Ising model on the kagome bilayer: how to share the energy among clusters

The infinite kagome bilayer consists of the integer points (x, y, z) with z = 0 or 1, and x and y not both even, with metric R² = x² + xy + y² + z². Each site has a spin σ = ±1, and H = Σ J σᵢσⱼ − Σ h σᵢ, counting each pair once, with couplings labelled by symmetry class.

class | R² | example | pairs per site
1 | 1 | (1,0,0) to (0,1,0), Δz = 0 | 2
1′ | 1 | (1,0,0) to (1,0,1), Δz = ±1 | 1/2
2 | 2 | (0,1,0) to (1,0,1) | 2

Bound the ground-state energy per site, E₀, for (J₁, J₁′, J₂, h) = (6, 3, 2, 20), (3, 3, −1, 6) and (4, 2, −2, 1).

With spatial averages M = ⟨σ⟩ and C = ⟨σᵢσⱼ⟩, the energy per site is E = 2J₁C₁ + (1/2)J₁′C₁′ + 2J₂C₂ − hM. If a cluster's energy ε averages to E over its symmetry images, then E₀ ≥ min ε. Equal shares divide each coefficient by the number of such terms in the cluster. Optimized shares, from a linear program, move weight between terms that are congruent under the lattice's symmetries. Consistent marginals also allow differences of congruent products that are not in H, which average to zero too. Every bound is checked exactly on all states. The clusters need not be nested, and a site's letter also stands for its value.

sites | cluster | terms in M, C₁, C₁′, C₂ | states up to symmetry
6 | a (1,0,0), b (0,1,0), c (1,1,0), d (1,0,1), e (0,1,1), f (1,1,1) | 6, 6, 3, 6 | 13
8 | a (−1,1,0), b (0,1,0), c (1,1,0), d (2,1,0), e (−1,1,1), f (0,1,1), g (1,1,1), k (2,1,1) | 8, 6, 4, 6 | 76
12 | a (0,−1,0), b (1,−1,0), c (−1,0,0), d (1,0,0), e (−1,1,0), f (0,1,0), g (0,−1,1), k (1,−1,1), l (−1,0,1), m (1,0,1), o (−1,1,1), p (0,1,1) | 12, 12, 6, 12 | 237

The 6-site cluster can be checked by hand. The table below lists its states up to symmetry, with their sums of the terms in M, C₁, C₁′, C₂, and their energies.
For (6, 3, 2, 20), equal shares for (M, C₁, C₁′, C₂) are (−10/3, 2, 1/2, 2/3), which gives ε₁ ≥ −21/2.
For (3, 3, −1, 6), equal shares are (−1, 1, 1/2, −1/3), which gives ε₂ ≥ −31/6.
For (4, 2, −2, 1), equal shares are (−1/6, 4/3, 1/3, −2/3), which gives ε₃ ≥ −5.

abcdef | sums of its terms | 6ε₁ | 6ε₂ | 6ε₃
++++++ | 6, 6, 3, 6 | −15 | −3 | 24
+++++− | 4, 2, 1, 2 | −45 | −13 | 6
++++−− | 2, 2, −1, −2 | −27 | 1 | 20
+++−−− | 0, 6, −3, −6 | 39 | 39 | 66
++−++− | 2, −2, 3, −2 | −63 | −11 | −4
++−+−+ | 2, −2, −1, 2 | −59 | −31 | −28
++−+−− | 0, −2, 1, −2 | −29 | −5 | −6
++−−−+ | 0, −2, −3, 2 | −25 | −25 | −30
++−−−− | −2, 2, −1, −2 | 53 | 25 | 24
+−−+−− | −2, −2, 3, −2 | 17 | 13 | 0
+−−−+− | −2, −2, −1, 2 | 21 | −7 | −24
+−−−−− | −4, 2, 1, 2 | 115 | 35 | 14
−−−−−− | −6, 6, 3, 6 | 225 | 69 | 36

For (6, 3, 2, 20), take σ = −1 only where x ≡ 0 mod 2 (6-site cell). Its moments (M, C₁, C₁′, C₂) are (1/3, −1/3, 1, −1/3), so E₀ ≤ −21/2. The table gives a lowest state of each cluster under equal shares, and its lower bounds. Gaps, in brackets, are relative to the ordering energy (a uniformly random configuration’s energy minus this one’s), 21/2. Consistent marginals gain nothing over optimized shares on these clusters. An entry “same” repeats the bound to its left.

sites | lowest state | equal | optimized
6 | ++−++− | −21/2 | same
8 | ++−+−+−+ | −179/12 (42%) | −29/2 (38%)
12 | +−−++−+−−++− | −29/2 (38%) | same

So E₀ = −21/2. On 8 sites equal shares pick ++−+−+−+, which, averaged over the cluster's symmetries, gives ⟨bf⟩ = 1 but ⟨ae⟩ = 0, although these are congruent.

For (3, 3, −1, 6), take σ = −1 only at (1,1,0), (1,0,1), with periods (2,0,0), (0,2,0) (6-site cell). Its moments are (1/3, −1/3, −1/3, 1/3), so E₀ ≤ −31/6. Gaps, in brackets, are relative to the ordering energy, 31/6. Optimized shares and consistent marginals gain nothing on these clusters.

sites | lowest state | equal
6 | ++−+−+ | −31/6
8 | +−+−−+−+ | −19/2 (84%)
12 | +−−++−−++−−+ | −19/2 (84%)

So E₀ = −31/6.

For (4, 2, −2, 1), take σ = −1 only where x + z ≡ 1 mod 2 (6-site cell). Its moments are (0, −1/3, −1, 1/3), so E₀ ≤ −5. Gaps, in brackets, are relative to the ordering energy, 5. Optimized shares and consistent marginals gain nothing on these clusters.

sites | lowest state | equal
6 | ++−−−+ | −5
8 | +−+−−+−+ | −13 (160%)
12 | +−−++−−++−−+ | −13 (160%)

So E₀ = −5.

The linear programs for the two largest clusters took 0.07 s on 8 sites and 0.09 s on 12 sites.